Free energy of a lattice gas with plaquette interactions

Each site of the infinite square lattice is empty (0) or occupied (1). Every 2×2 block has Boltzmann weight 2 with no particle or four particles; 1 with just an adjacent pair, just a diagonal pair or three particles; and is otherwise forbidden. Bound κ = lim Z^(1/N), where Z sums these weights on a rectangle of N sites with free boundaries. The free energy per site is −kT ln κ.

Bounds are rounded outwards (lower ones down, upper ones up), and the gaps between them come from the printed numbers.

Let λₙ and μₙ be the growth factors of Z per row on an open strip and on a cylinder, with rows of n sites. Building Z column by column instead uses a matrix S that is symmetric, because the weights are mirror symmetric. It is also positive semidefinite, by Schur's product theorem, since the matrix of weights between the left and right sides of a plaquette is. Rayleigh's principle for S, with half of a strip as trial vector, gives κ^(n−m) ≥ λₙ/λₘ for any m < n, and tr Sⁿ gives κⁿ ≤ μₙ (Calkin–Wilf).

Each growth factor is the top eigenvalue of a transfer matrix T. Rows equivalent under spatial symmetry form one class, as do those joined by a slash, which continue alike. Entry (i, j) sums the weights of all rows of class j that can follow one of class i. Rows that are forbidden, or that nothing can follow, are left out.

Strip of 1, on 0, 1: T = [1 1; 1 1], so λ₁ = 2.
Strip of 2, on 00, 01, 11: T = [2 0 1; 0 2 1; 1 2 2] has the characteristic factor x² − 4x + 1, so λ₂ = 2 + √3 ≈ 3.7321.
Cylinder of 2, joined both ways round, on 00, 01, 11: T = [4 0 1; 0 2 1; 1 2 4] has the characteristic factor x³ − 10x² + 29x − 22, so μ₂ ≈ 5.3429.
Strip of 3, on 000, 001, 010/101, 011, 111: T = [4 0 0 0 1; 0 2 0 1 1; 0 0 2 2 1; 0 1 2 3 2; 1 2 2 4 4] maps (15, 16, 22, 36, 59) to (119, 127, 175, 286, 471), so 119/15 ≤ λ₃ ≤ 471/59. Numerically, λ₃ ≈ 7.9623.
Cylinder of 3, on 000, 001, 011, 111: T = [8 0 0 1; 0 2 1 1; 0 1 4 2; 1 3 6 8] maps (19, 8, 17, 53) to (205, 86, 182, 569), so 182/17 ≤ μ₃ ≤ 205/19. Numerically, μ₃ ≈ 10.735.
Strip of 4, on 0000, 0001, 0010, 0011, 0101, 0110, 0111, 1001, 1011, 1111: T = [8 0 0 0 0 0 0 0 0 1; 0 4 0 0 0 0 1 0 0 1; 0 0 2 2 0 0 1 0 1 1; 0 0 2 5 0 0 1 0 1 2; 0 0 0 0 2 1 2 0 2 1; 0 0 0 0 2 2 4 1 2 2; 0 1 1 1 2 2 6 1 3 4; 0 0 0 0 0 1 2 2 0 1; 0 0 1 1 2 1 3 0 3 2; 1 2 2 4 2 2 8 1 4 8], so λ₄ ≈ 17.376.
Cylinder of 4, on 0000, 0001, 0011, 0101, 0111, 1111: T = [16 0 0 0 0 1; 0 4 0 0 1 1; 0 0 5 0 2 2; 0 0 0 2 4 1; 0 1 2 2 9 4; 1 4 8 2 16 16] maps (18, 9, 19, 14, 42, 129) to (417, 207, 437, 325, 969, 2970), so 207/9 ≤ μ₄ ≤ 325/14. Numerically, μ₄ ≈ 23.039.
Cylinder of 5, on 00000, 00001, 00011, 00101, 00111, 01011, 01111, 11111: T = [32 0 0 0 0 0 0 1; 0 8 0 0 0 0 1 1; 0 0 8 0 1 0 2 2; 0 0 0 2 2 1 3 1; 0 0 1 2 10 1 5 4; 0 0 0 1 1 6 8 2; 0 1 2 3 5 8 20 8; 1 5 10 5 20 10 40 32] maps (16, 9, 19, 14, 42, 31, 93, 284) to (796, 449, 948, 706, 2099, 1554, 4679, 14279), so 796/16 ≤ μ₅ ≤ 706/14. Numerically, μ₅ ≈ 50.259.
Cylinder of 6, on 000000, 000001, 000011, 000101, 000111, 001001, 001011, 001111, 010101, 010111, 011011, 011111, 111111: T = [64 0 0 0 0 0 0 0 0 0 0 0 1; 0 16 0 0 0 0 0 0 0 0 0 1 1; 0 0 16 0 0 0 0 1 0 0 0 2 2; 0 0 0 4 4 0 0 0 0 1 0 3 1; 0 0 0 4 17 0 0 2 0 1 0 5 4; 0 0 0 0 0 4 0 4 0 0 1 2 1; 0 0 0 0 0 0 7 5 0 2 1 6 2; 0 0 1 0 2 2 10 21 0 2 2 12 8; 0 0 0 0 0 0 0 0 2 6 3 6 1; 0 0 0 1 1 0 4 2 2 11 5 17 4; 0 0 0 0 0 1 4 4 2 10 6 16 4; 0 1 2 3 5 1 12 12 2 17 8 44 16; 1 6 12 6 24 3 24 48 2 24 12 96 64], so μ₆ ≈ 109.94.

Each eigenvalue lies between a Rayleigh quotient and the largest ratio (Tv)ᵢ/vᵢ of a positive vector (Collatz–Wielandt), and what follows uses those enclosures unrounded, or the exact values. The table takes the best m, and gives the least gap so far in ln κ over the estimated entropy, Δ ≈ 0.332 per site.
n | m | κ ≥ | κ ≤ | gap/Δ | time
2 | 1 | 1.8660 | 2.3115 | 64% | <0.01 s
3 | 2 | 2.1334 | 2.2060 | 10% | <0.01 s
4 | 3 | 2.1823 | 2.1909 | 1.2% | <0.01 s
5 | 4 | 2.1879 | 2.1890 | 0.15% | <0.01 s
6 | 5 | 2.18859 | 2.18873 | 0.019% | <0.01 s
7 | 6 | 2.188667 | 2.188688 | 0.0029% | <0.01 s
8 | 7 | 2.1886778 | 2.1886811 | 0.00045% | <0.01 s
9 | 8 | 2.18867940 | 2.18867996 | 7.7×10⁻⁵% | <0.01 s
10 | 9 | 2.18867966 | 2.18867977 | 1.5×10⁻⁵% | 0.01 s
11 | 10 | 2.188679711 | 2.188679733 | 3.0×10⁻⁶% | 0.02 s

The trial vector may also weight the states 0, 1 along each side of the strip: (1, 3) lifts √(λ₃/λ₁) from 1.9952 to 2.1870, and (1, 3) lifts √(λ₅/λ₃) from 2.185154 to 2.188646.

Altogether 0.7832984903 ≤ ln κ ≤ 0.7832985004. With all weights raised to the powers 1 ∓ 0.0002, μ₁₀ gives κ ≤ 2.188482246 and κ ≤ 2.188877350. As ln κ is convex in that power, chords to κ ≥ 2.188679711 bound its slope, the mean log weight per site: 0.45112 ≤ ⟨ln w⟩ ≤ 0.45149. So the entropy has 0.33180 ≤ ln κ − ⟨ln w⟩ ≤ 0.33218.